Exactly solvable pieces for the spin-5/2 Heisenberg model on the bilayer kagome lattice, J = (1, 1/2)

Spins 5/2 sit on the infinite bilayer kagome lattice. Its 2D cell has six sites (A1 to A6), and A2(0,1) is A2 shifted by (0,1) cells. Each cell's 15 bonds form two symmetry classes:
class 1, J₁ = 1: A1–A2, A1–A2(0,1), A1–A3, A1–A3(−1,1), A2–A3, A2–A3(−1,0), A4–A5, A4–A5(−1,1), A4–A6, A4–A6(0,1), A5–A6, A5–A6(1,0) (in a layer, making separate nets)
class 2, J₂ = 1/2: A1–A4, A2–A6, A3–A5 (rungs, making dimers)
H = Σ J Sᵢ·Sⱼ counts each bond once, with ħ = 1. Bound the ground-state energy per site, e.

Decimal bounds are rounded outwards (lower ones down, upper ones up). Gaps and percentages come from the printed numbers.

Let cₖ be the mean of ⟨S·S⟩ over class k. The classes have 2 and 1/2 bonds per site, so e = 2c₁ + (1/4)c₂. An operator inequality on a small piece, averaged over its symmetry copies, constrains c₁ and c₂ in any state. Minimizing e under such constraints gives a lower bound. A piece's sites are numbered as listed, and a sum of spins shares its letter with its quantum number.

Single bonds allow −35/4 ≤ c₁, c₂ ≤ 25/4, so e ≥ −315/16, with the optimum c = (−35/4, −35/4).

Stars.
(a) On the four-arm star {A1, A2, A3, A2(0,1), A3(−1,1)}, K = S₂+S₃+S₄+S₅ and T = S₁+K give S₁·K = (1/2)T(T+1) − (1/2)K(K+1) − 35/8, with minimum −55/2 at (K, T) = (10, 15/2) (next −25 at (9, 13/2), then −45/2 at (8, 11/2)). Its four bonds of class 1 give 4c₁ ≥ −55/2, which the last optimum's −35 violates.
(b) On the five-arm star {A1, A2, A3, A4, A2(0,1), A3(−1,1)}, K = S₂+…+S₆ and T = S₁+K give S₁·K = (1/2)T(T+1) − (1/2)K(K+1) − 35/8, with minimum −135/4 at (K, T) = (25/2, 10) (next −125/4 at (23/2, 9), then −115/4 at (21/2, 8)). Its bonds 1–2, 1–3, 1–5, 1–6 (class 1) and 1–4 (class 2) give 4c₁ + c₂ ≥ −135/4, which the last optimum's −175/4 violates.
By (a) and (b), e = (1/4)(4c₁) + (1/4)(4c₁ + c₂) ≥ −55/8 − 135/16 = −245/16, now at c = (−55/8, −25/4).

Simplices.
(c) On the triangle {A1, A2, A3}, T = S₁+S₂+S₃ gives S₁·S₂ + S₁·S₃ + S₂·S₃ = (1/2)T(T+1) − 105/8, with minimum −51/4 at T = 1/2 (next −45/4 at 3/2, then −35/4 at 5/2). Its three bonds of class 1 give 3c₁ ≥ −51/4, which the last optimum's −165/8 violates.
By c₂ ≥ −35/4 and (c), e = (1/4)c₂ + (2/3)(3c₁) ≥ −35/16 − 17/2 = −171/16, now at c = (−17/4, −35/4).

Complete multipartite pieces gain nothing, as c = (−17/4, −35/4) still satisfies the one inequality kept for these pieces: 2c₁ + 2c₂ ≥ −30, from equal weights on the square {A1, A5, A3, A4} (opposite corners first).

Pieces with weighted inner bonds.
(d) On the bow tie {A1, A2, A3, A2(0,1), A3(−1,1)}, K = S₂+S₃, L = S₄+S₅, M = K+L and T = S₁+M give 6S₁·M + 5S₄·S₅ + 5S₂·S₃ = 3T(T+1) − 3M(M+1) + (5/2)L(L+1) + (5/2)K(K+1) − 455/4, with minimum −265/2 at (K, L, M, T) = (2, 2, 4, 3/2), (2, 3, 5, 5/2) and (3, 3, 6, 7/2) (next −255/2), up to swapping like groups of sites. Its six bonds of class 1, counted with their weights, give 34c₁ ≥ −265/2, which the last optimum's −289/2 violates.
(e) On the 6-site piece {A1, A4, A2, A3, A2(0,1), A3(−1,1)}, K = S₃+S₄, L = S₅+S₆, M = S₂+K+L and T = S₁+M give 6S₁·M + 5S₅·S₆ + 5S₃·S₄ = 3T(T+1) − 3M(M+1) + (5/2)L(L+1) + (5/2)K(K+1) − 455/4, with minimum −170 at (K, L, M, T) = (2, 2, 13/2, 4), (2, 3, 15/2, 5) and (3, 3, 17/2, 6) (next −165), up to swapping like groups of sites. Its bonds 1–3, 1–4, 1–5, 1–6, 3–4, 5–6 (class 1) and 1–2 (class 2), counted with their weights, give 34c₁ + 6c₂ ≥ −170, which the last optimum's −197 violates.
By (d) and (e), e = (7/408)(34c₁) + (1/24)(34c₁ + 6c₂) ≥ −1855/816 − 85/12 = −2545/272, now at c = (−265/68, −25/4).

Trial states give upper bounds.
Point the spins in a plane, with A1 at 0°, A2 at 120°, A3 at 240°, A4 at 180°, A5 at 60°, A6 at 300° in every cell. Then c₁ = (25/4)cos 120° and c₂ = (25/4)cos 180°, so e ≤ −125/16 = −7.8125.
Put A3, A4 and A6 down and A1, A2 and A5 up in every cell. Then 8 of 12 and 3 of 3 bonds are antiparallel, so c = (−25/12, −25/4) and e ≤ −275/48 < −5.7291.
On each antiparallel bond, with i up and j down, now apply exp(−2iθ SˣᵢSʸⱼ), and write s = sin θ, u = cos θ. These gates commute, and a partner of spin S shortens a site's mean spin by u^(2S). Summing 2S over a site's partners gives m = 15 (A1, A2, A4, A6) and 25 (A3, A5). With g = uᵐ⁻¹, a gated bond's ⟨S·S⟩ is multiplied by gᵢgⱼ + s(gᵢ + gⱼ), and any other's by u^(2S) for each partner that its ends don't share:
  c₁ = (25/12)u²⁰ − (25/6)u³⁸ − (25/6)su¹⁴ − (25/6)su²⁴
  c₂ = −(25/6)u²⁸ − (25/12)u⁴⁸ − (25/3)su¹⁴ − (25/6)su²⁴
At s = 0.07, c ≈ (−2.368699, −6.580005) and e ≤ −6.3823.

Each row keeps the pieces above it, except in the last column. Gaps run from the exact fractions above to the −125/16 of the coplanar state, relative to its magnitude.
pieces added | inequalities kept for these pieces (the strongest for each left side) | e ≥ | gap | e ≥ from these and single bonds
single bonds | 4 | −19.6875 | 152% | −19.6875
stars | 5 | −15.3125 | 96% | −15.3125
simplices | 1 | −10.6875 | 37% | −10.6875
complete multipartite pieces | 1 | −10.6875 | 37% | −19.0625
pieces with weighted inner bonds | 31 | −9.3567 | 20% | −9.3567
The last column also rests on:
  for complete multipartite pieces, e = (7/4)c₁ + (1/8)(2c₁ + 2c₂) ≥ −245/16 − 15/4 = −305/16
Of the inequalities kept in all rows together, 32 aren't printed above, as no bound in the table needs them.

So −9.3567 ≤ e ≤ −7.8125. The coplanar state, with c = (−25/8, −25/4), leaves slack 105/4 in (d) and 105/4 in (e). Multiplied by 7/408 and 1/24, that is 29% and 71% of the gap of 105/68. With e ≤ −125/16, single bonds and the lettered inequalities force −3.898 ≤ c₁ ≤ −2.812; c₂ ≤ −0.073.

Varying J₂ alone needs no new inequality. The bound is then a broken line:
J₂ | optimal c | e ≥
0 to 12/17 | (−265/68, −25/4) | −265/34 − (25/8)J₂
12/17 to 2 | (−235/68, −35/4) | −235/34 − (35/8)J₂